Weighted cluster bounds for the extended Hubbard model on the square-octagon lattice at n = 3/8

Spin-½ electrons move on an infinite two-dimensional lattice with sites A, B, C and D in each cell. Each cell's bonds, with the far end's cell offset in brackets, are of two types:
  α (in squares): A–B, A–D, B–C, C–D
  β (between squares): A–C(1,0), B–D(0,1)
Each site has three bonds.

  H = Σ_bonds [−t T_ij + V n_i n_j] + Σ_sites U d_i,

with T_ij = Σ_σ (c†_iσ c_jσ + h.c.), n_i = n_i↑ + n_i↓ and d_i = n_i↑ n_i↓. Here t = 1, V = 0.5 and U = 6. There are n = 3/8 electrons per site, or 3/2 per cell, and e is the ground-state energy per site. How well do clusters of 2 to 8 sites bound e from below?

Bounds are rounded outwards (lower ones down, upper ones up), and levels are rounded down unless marked “about”. Unless stated otherwise, gaps and percentages come from the printed numbers.

Single bonds. Sharing each site's terms equally among its bonds writes H − μ Σ n_i, with μ = −3, as a sum of two-site operators h.
  α, 4 per cell: h = −T_12 + 0.5 n_1 n_2 + 2(d_1 + d_2) + (n_1 + n_2). Its covalent and even ionic singlets form [[2.5, −2], [−2, 4]]. With N = 0 to 4 electrons the lowest levels are 0, 0, 3.25 − 0.25√73 ≥ 1.1139, 5 and 10.
  β, 2 per cell: the same h as α.
A cell has ⟨Σ n_i⟩ = 1.5, so e ≥ [4 × (0) + 2 × (0) − 3 × 1.5]/4 = −1.1250.

Upper bounds come from trial states. Uncorrelated sites, filled at random so as to minimize just the on-site terms, have energy 27/256. A Hartree–Fock state in a doubled cell (local spins up to 0.14, hardly any net spin, densities that differ by up to 0.07 on equivalent sites) gives e ≤ −0.6653. Separate strips holding 11/12 of the bonds, in matrix-product states of bond dimension 120, give e ≤ −0.7258. A gap is the distance from a lower bound to −0.7258, relative to the energy 27/256 + 0.7258 ≈ 0.8313 gained over the uncorrelated sites.

Anderson's clusters. Averaging a ground state over the lattice's symmetries keeps its energy and gives equivalent terms equal means. All sites are equivalent. So if a cluster operator h has the same total coefficient, for each type of term, as one cell of H − μ Σ n_i, then 4e − 1.5μ = ⟨h⟩, which is at least the lowest level λ of h over all sectors of particle number and Sᶻ. Each bound has its own best μ, and a cluster's means refer to a mixture of the lowest states of h with the right density. The table gives the lower bound on e when each total is shared equally, and when the shares are optimized. Sites are named by position, so B10 is site B of cell (1,0).
row | sites | shape | bonds | largest sector | equal weights | optimized | gap | seconds
(a) | A00 B00 D01 | path | 1α 1β | 9 | −1.1574 | −1.0596 | 40% | <0.1
(b) | A00 B00 C00 D01 | star | 2α 1β | 36 | −1.0653 | −0.9663 | 29% | <0.1
(c) | A00 B00 C00 D00 D01 | 4-ring, one dangling site | 4α 1β | 100 | −1.0105 | −0.9590 | 28% | 0.1
(d) | A00 B00 C00 D00 D01 C10 | 4-ring, two dangling sites | 4α 2β | 400 | −0.9589 | −0.9014 | 21% | 0.3
(e) | A00 B00 C00 D00 A01 C01 D01 | 4-ring, three dangling sites | 6α 1β | 1225 | −1.0117 | −0.8847 | 19% | 1
(f) | A01 B10 A11 B11 C11 D11 D12 | 4-ring, three dangling sites | 4α 3β | 1225 | −0.9364 | −0.8634 | 17% | 0.8
(g) | A00 B00 C00 D00 A01 B01 C01 D01 | two 4-rings | 8α 1β | 4900 | −1.0039 | −0.8753 | 18% | 3
(h) | A01 B10 A11 B11 C11 D11 D12 C21 | 4-ring, four dangling sites | 4α 4β | 4900 | −0.9177 | −0.8360 | 13% | 3
With equal weights (e) and (g) each lose to some smaller cluster. Optimized, (d) with 6 sites beats every equal-weight row. At equal size, optimized (h) beats (g) despite having fewer bonds.

Number the sites as listed, from 1. Row (a) has bonds α 12, β 23. Its optimized weights, at μ = −1.39, round to
  h = −4 T_12 − 2 T_23 + 5.28 d_1 + 11.54 d_2 + 7.18 d_3 + 2 n_1 n_2 + n_2 n_3 + 2 n_1 + 3.55 n_2 + 0.01 n_3.
With 0, 1, 2, … electrons the lowest levels are about 0.00, −2.153, −2.158, 1.72, 9.32, 24.34, 47.12. The proved minimum gives e ≥ [−2.1577 − 1.39 × 1.5]/4 ≥ −1.0607. A separate certificate, not shown, has less rounded coefficients, and its own minimum over all particle numbers gives −1.0596.

Row (c) has bonds α 12 14 23 34, β 25. Its optimized weights, at μ = −1.82, round to
  h = −3.06(T_12 + T_23)/2 − 0.94(T_14 + T_34)/2 − 2 T_25 + 8.56(d_1 + d_3)/2 + 11.47 d_2 + 0.78 d_4 + 3.19 d_5 + 2.19(n_1 n_2 + n_2 n_3)/2 − 0.19(n_1 n_4 + n_3 n_4)/2 + n_2 n_5 + 2.26(n_1 + n_3)/2 + 2.93 n_2 + 0.86 n_4 + 1.23 n_5.
The levels are about 0.00, −1.107, −1.106, −0.15, 1.35, 3.33, 6.70, 11.86, 17.37, 29.18, 50.56. The proved minimum gives e ≥ [−1.1074 − 1.82 × 1.5]/4 ≥ −0.9594. A separate certificate with less rounded coefficients gives −0.9590.

Row (d) has bonds α 12 14 23 34, β 16 25. Its optimized weights, at μ = −0.62, round to
  h = −2.38 T_12 − 1.28(T_14 + T_23)/2 − 0.34 T_34 − 2(T_16 + T_25)/2 + 17.54(d_1 + d_2)/2 + 3.76(d_3 + d_4)/2 + 2.7(d_5 + d_6)/2 + 0.02 n_1 n_2 + 1.92(n_1 n_4 + n_2 n_3)/2 + 0.06 n_3 n_4 + (n_1 n_6 + n_2 n_5)/2 + 3.23(n_1 + n_2)/2 − 0.67(n_3 + n_4)/2 − 0.08(n_5 + n_6)/2.
The levels are about 0.00, −1.74, −2.675, −2.677, −2.59, −1.95, −0.92, 0.75, 2.92, 6.51, 11.94, 25.13, 40.96. The proved minimum gives e ≥ [−2.6772 − 0.62 × 1.5]/4 = −0.9018. A separate certificate with less rounded coefficients gives −0.9014.

Row (h) has bonds α 34 36 45 56, β 15 26 38 47. In its certificate, at μ = −0.84, h is the sum over rows of the coefficient times the average of the operators.
operators | equal share | mean at equal shares (uncertified) | optimized coefficient, rounded
d_i, total 24:
  d_1, d_2, d_7, d_8 | 1/2 | 0.0008 | 1.83
  d_3, d_4, d_5, d_6 | 1/2 | 0.03 | 22.17
n_i, total 3.36:
  n_1, n_2, n_7, n_8 | 1/2 | 0.26 | 0.16
  n_3, n_4, n_5, n_6 | 1/2 | 0.49 | 3.2
The terms that leave no choice add −4(T_34 + T_36 + T_45 + T_56)/4 − 2(T_15 + T_26 + T_38 + T_47)/4 + 2(n_3 n_4 + n_3 n_6 + n_4 n_5 + n_5 n_6)/4 + (n_1 n_5 + n_2 n_6 + n_3 n_8 + n_4 n_7)/4.
The levels are about 0.00, −1.38, −2.082, −2.081, −2.086, −1.96, −1.71, −1.31, −0.87, 0.07, 1.16, 4.13, 7.38, 14.49, 21.93, 31.85, 42.72. The proved minimum gives e ≥ [−2.0858 − 0.84 × 1.5]/4 ≥ −0.8365. A separate certificate with less rounded coefficients gives −0.8360. Equal weights let ⟨n_3⟩ exceed ⟨n_1⟩ by 0.23, and the optimum brings both to about 0.38.

Reweighting (h) gains 0.0817, or 43% of its gap at equal weights. By the unrounded bounds of separate runs, reweighting only n_i gives 74% of that gain and only d_i gives 59%.

The gap 0.1102 of (h) splits among the terms of H by the difference of their uncertified means:
term | coefficient per site | mean in the bound | in the best trial state | part of the gap
T_ij on α bonds | −1 | 0.6613 | 0.6412 | 0.020
T_ij on β bonds | −0.5 | 0.5705 | 0.3964 | 0.087
d_i | 6 | 0.0086 | 0.0081 | −0.003
n_i n_j on α bonds | 0.5 | 0.0757 | 0.0773 | 0.001
n_i n_j on β bonds | 0.25 | 0.0844 | 0.1043 | 0.005

Result: −0.8360 ≤ e ≤ −0.7258, a gap of 13%. The lower bound comes from the separate certificate for row (h). The best mean-field energy found, −0.6653, is too high by 0.0605 to 0.1707.